OHe⁹⁺ at a bond length of 0.6, 3sσ state: a lower bound for an excited state, by cutting at its nodes

An electron moves around two fixed nuclei on the z axis: A, of charge 8, at z = −0.3, and B, of charge 2, at z = 0.3. Its distances are a from A and b from B. In atomic units, without the constant Coulomb energy between A and B,
  H = −∇²/2 + V, with V = −8/a − 2/b.
Use the prolate spheroidal coordinates λ = 5(a + b)/3 and μ = 5(a − b)/3, and let p = λ² − μ², so that λ ≥ 1, −1 ≤ μ ≤ 1 and V = 20μ/p − 100λ/(3p). The eigenfunctions with angular momentum 0 about the axis can be taken to be a function of λ times a function of μ. E is the energy of the one with two nodes in λ and no nodes in μ, named here by its united-atom limit. Numerically, E ≈ −4.73742 (computed). The task is to prove E ≥ −4.74 without a basis set.

On functions of λ and μ, 0.18p(H + 4.74) acts as the sum of
  L = −(λ² − 1)∂²/∂λ² − 2λ∂/∂λ + 0.8532λ² − 6λ and
  M = −(1 − μ²)∂²/∂μ² + 2μ∂/∂μ + 3.6μ − 0.8532μ².
Let F be L's eigenvalue with two nodes, and G be M's with no nodes. If −4.74 is replaced by a higher energy, F + G falls, because p > 0, and it vanishes at E. So the claim is that F + G ≥ 0. Numerically F ≈ 1.89762 and G ≈ −1.89194, so the two lower bounds can afford to lose 0.00568 between them.

To bound an eigenvalue with n nodes, cut the range at any n points. Vanishing there is n conditions, so by the min–max principle the eigenvalue is at least the lowest of the pieces' own lowest eigenvalues, for functions that vanish at the cuts. Nothing is lost if the cuts are at the true nodes. By Barta's inequality, a piece's lowest eigenvalue is at least the infimum of w = Lφ/φ, or Mφ/φ, for any smooth φ that is positive inside it. Take φ to be exp(−S) times a factor that vanishes at the cuts, with separate coefficients in S on each piece. Each round works on one variable, and first tries moving its cuts, if any are free to move. If there are none, or that wins back too little of the loss, it adds a term instead. The terms to try are drawn at random from a short list, with some constants sized from the computed mean of λ on its outermost piece. They are judged by the total over the pieces, since moving the cuts can share out a gain. Optimized values are only computed. The losses come from the printed numbers, as does the final percentage, which is rounded up.

A hydrogen-like 3s orbital with this energy has its radial nodes at r ≈ 0.206 and 0.768. At that distance from the axis in the midplane, λ = √(1 + 100r²/9), so first cut at λ = 1.2 and 2.7. With only λ in S, some piece has no bound (computed), so include ln(λ) too.
On 1 ≤ λ ≤ 1.2, with φ = (1.2 − λ) exp(−αλ − β ln(λ)),
  w = −β(λ² − 1)/λ² + 2β + (2α − 6)λ + 0.8532λ² − 2β(λ² − 1)/(λ(1.2 − λ)) − 2α(λ² − 1)/(1.2 − λ) + 2λ/(1.2 − λ) − (β/λ + α)²(λ² − 1).
The best choice is α ≈ 3.39 and β ≈ −0.858, for which inf w ≈ 9.92.
On 1.2 ≤ λ ≤ 2.7, with φ = (2.7 − λ)(λ − 1.2) exp(−αλ − β ln(λ)),
  w = −β(λ² − 1)/λ² + 2β + (2α − 6)λ + 0.8532λ² + 2β(3.9 − 2λ)(λ² − 1)/(λ(2.7 − λ)(λ − 1.2)) − (2 + 7.8λ − 6λ²)/((2.7 − λ)(λ − 1.2)) + 2α(3.9 − 2λ)(λ² − 1)/((2.7 − λ)(λ − 1.2)) − (β/λ + α)²(λ² − 1).
The best choice is α ≈ −0.296 and β ≈ 2.83, for which inf w ≈ 0.19.
On λ ≥ 2.7, with φ = (λ − 2.7) exp(−αλ − β ln(λ)),
  w = −β(λ² − 1)/λ² + 2β + (2α − 6)λ + 0.8532λ² + 2β(λ² − 1)/(λ(λ − 2.7)) + 2α(λ² − 1)/(λ − 2.7) − 2λ/(λ − 2.7) − (β/λ + α)²(λ² − 1).
The best choice is α ≈ 0.9236 and β ≈ −1.239, for which inf w ≈ −1.93.

μ needs no cut.
On −1 ≤ μ ≤ 1, with φ = exp(−αμ),
  w = −α²(1 − μ²) + (3.6 − 2α)μ − 0.8532μ².
The best choice is α ≈ 1.274, for which inf w ≈ −1.9825.

Round 1. The bounds lose 3.8 on F and 0.091 on G, so work on F. The lowest piece is λ ≥ 2.7. A piece's level rises as it shrinks, so adjust the cuts numerically, towards equal bounds. Rounded, the new cuts are at λ = 1.446 and 3.36, and inf w on the pieces is 1.7278, 1.7154 and 1.7258.

Round 2. The bounds lose 0.18 on F and 0.091 on G, so work on F. An attempt to move the cuts gains little. The piece whose bound is furthest below its own computed level is λ ≥ 3.36, where the best S is about 0.9236λ − 1.57 ln(λ), for which w is 18.02, 2.70, 1.74, 3.25 and 7.17 at λ = 3.5, 4.2, 5.5, 8.9 and 15.6. Try another term in S:
  term | inf w on each piece
  λ³ | 1.7389, 1.7225, 1.7258
  1/λ | 1.7375, 1.7273, 2.2074
  1/(1 + λ) | 1.7374, 1.7156, 2.1833
  ln(5 + λ) | 1.7383, 1.7248, 2.1785
On the unbounded piece, λ² or λ³ would send w to −∞, so neither is ever used there, and the last entry in such a row is just the old bound.
Keep 1/λ, which has the highest total, so that S = αλ + β ln(λ) + γ/λ.

Round 3. The bounds lose 0.17 on F and 0.091 on G, so work on F. The lowest piece is 1.446 ≤ λ ≤ 3.36. A piece's level rises as it shrinks, so adjust the cuts numerically, towards equal bounds. Rounded, the new cuts are at λ = 1.4364 and 3.3141, and inf w on the pieces is 1.88854, 1.88926 and 1.88933.

Round 4. The bounds lose 0.0091 on F and 0.091 on G, so work on G. The best S is about 1.275μ, for which w is −1.945, −1.958, −1.626, −1.082 and −0.291 at μ = −0.9, −0.5, 0, 0.4 and 0.8. Try another term in S:
  term | inf w
  1/(2 − μ) | −1.91787
  1/(2 + μ) | −1.94574
  μ⁴ | −1.95023
  ln(2 − μ) | −1.89544
Keep ln(2 − μ), so that S = αμ + β ln(2 − μ).

Round 5. The bounds lose 0.0091 on F and 0.0035 on G, so work on F. An attempt to move the cuts gains little. The piece whose bound is furthest below its own computed level is λ ≥ 3.3141, where the best S is about 0.8894635λ − 0.75 ln(λ) + 3.45/λ, for which w is 4.9872, 1.9036, 1.9022, 2.0174 and 5.2866 at λ = 3.4, 4.1, 5.5, 8.9 and 15.6. Try another term in S:
  term | inf w on each piece
  ln(5 + λ) | 1.88990, 1.88965, 1.89825
  λ² | 1.88993, 1.88960, 1.88933
  ln(1 + λ) | 1.88984, 1.88970, 1.90377
  1/(5 + λ) | 1.88987, 1.88969, 1.89068
  1/(1 + λ) | 1.88990, 1.88966, 1.90227
Keep ln(1 + λ), which has the highest total, so that S = αλ + β ln(λ) + γ/λ + δ ln(1 + λ).

Round 6. The bounds lose 0.0079 on F and 0.0035 on G, so work on F. The lowest piece is 1.4364 ≤ λ ≤ 3.3141. A piece's level rises as it shrinks, so adjust the cuts numerically, towards equal bounds. Rounded, the new cuts are at λ = 1.4361 and 3.3127, and inf w on the pieces is 1.89466, 1.89454 and 1.89413.

Round 7. The bounds lose 0.0035 on F and 0.0035 on G, so work on G. The best S is about 0.87655μ − 1.207 ln(2 − μ), for which w is −1.8944, −1.8950, −1.8888, −1.8395 and −1.6517 at μ = −0.9, −0.5, 0, 0.4 and 0.8. Try another term in S:
  term | inf w
  1/(2 + μ) | −1.89398
  μ² | −1.89298
  μ³ | −1.89339
Keep μ², so that S = αμ + β ln(2 − μ) + γμ².

The bounds are now about 1.89413 and −1.89298, whose sum is safely positive. So it is enough to prove F ≥ 1.8936 and G ≥ −1.8936. On each piece, try subsets of the terms, and keep the fewest that leave room for rounding. Round their coefficients one at a time, optimizing the rest again. With these rounded coefficients, each piece's inequality is one for a polynomial on an interval, and is proved by Bernstein subdivision:
  1 ≤ λ ≤ 1.4361: φ = (1.4361 − λ) exp(−S) with S = 2.9846λ + 4.243 ln(λ) + 1/λ − 10 ln(1 + λ) gives w ≥ 1.8936
  1.4361 ≤ λ ≤ 3.3127: φ = (3.3127 − λ)(λ − 1.4361) exp(−S) with S = 0.9246λ − 0.257 ln(1 + λ) gives w ≥ 1.8936
  λ ≥ 3.3127: φ = (λ − 3.3127) exp(−S) with S = 0.92366λ + 8.056 ln(λ) + 9.17/λ − 9.4 ln(1 + λ) gives w ≥ 1.8936
  −1 ≤ μ ≤ 1: φ = exp(−S) with S = 0.8034μ − 1.37 ln(2 − μ) − 0.01μ² gives w ≥ −1.8936
Hence F + G ≥ 0, and E ≥ −4.74, which is within 0.055% of the computed E.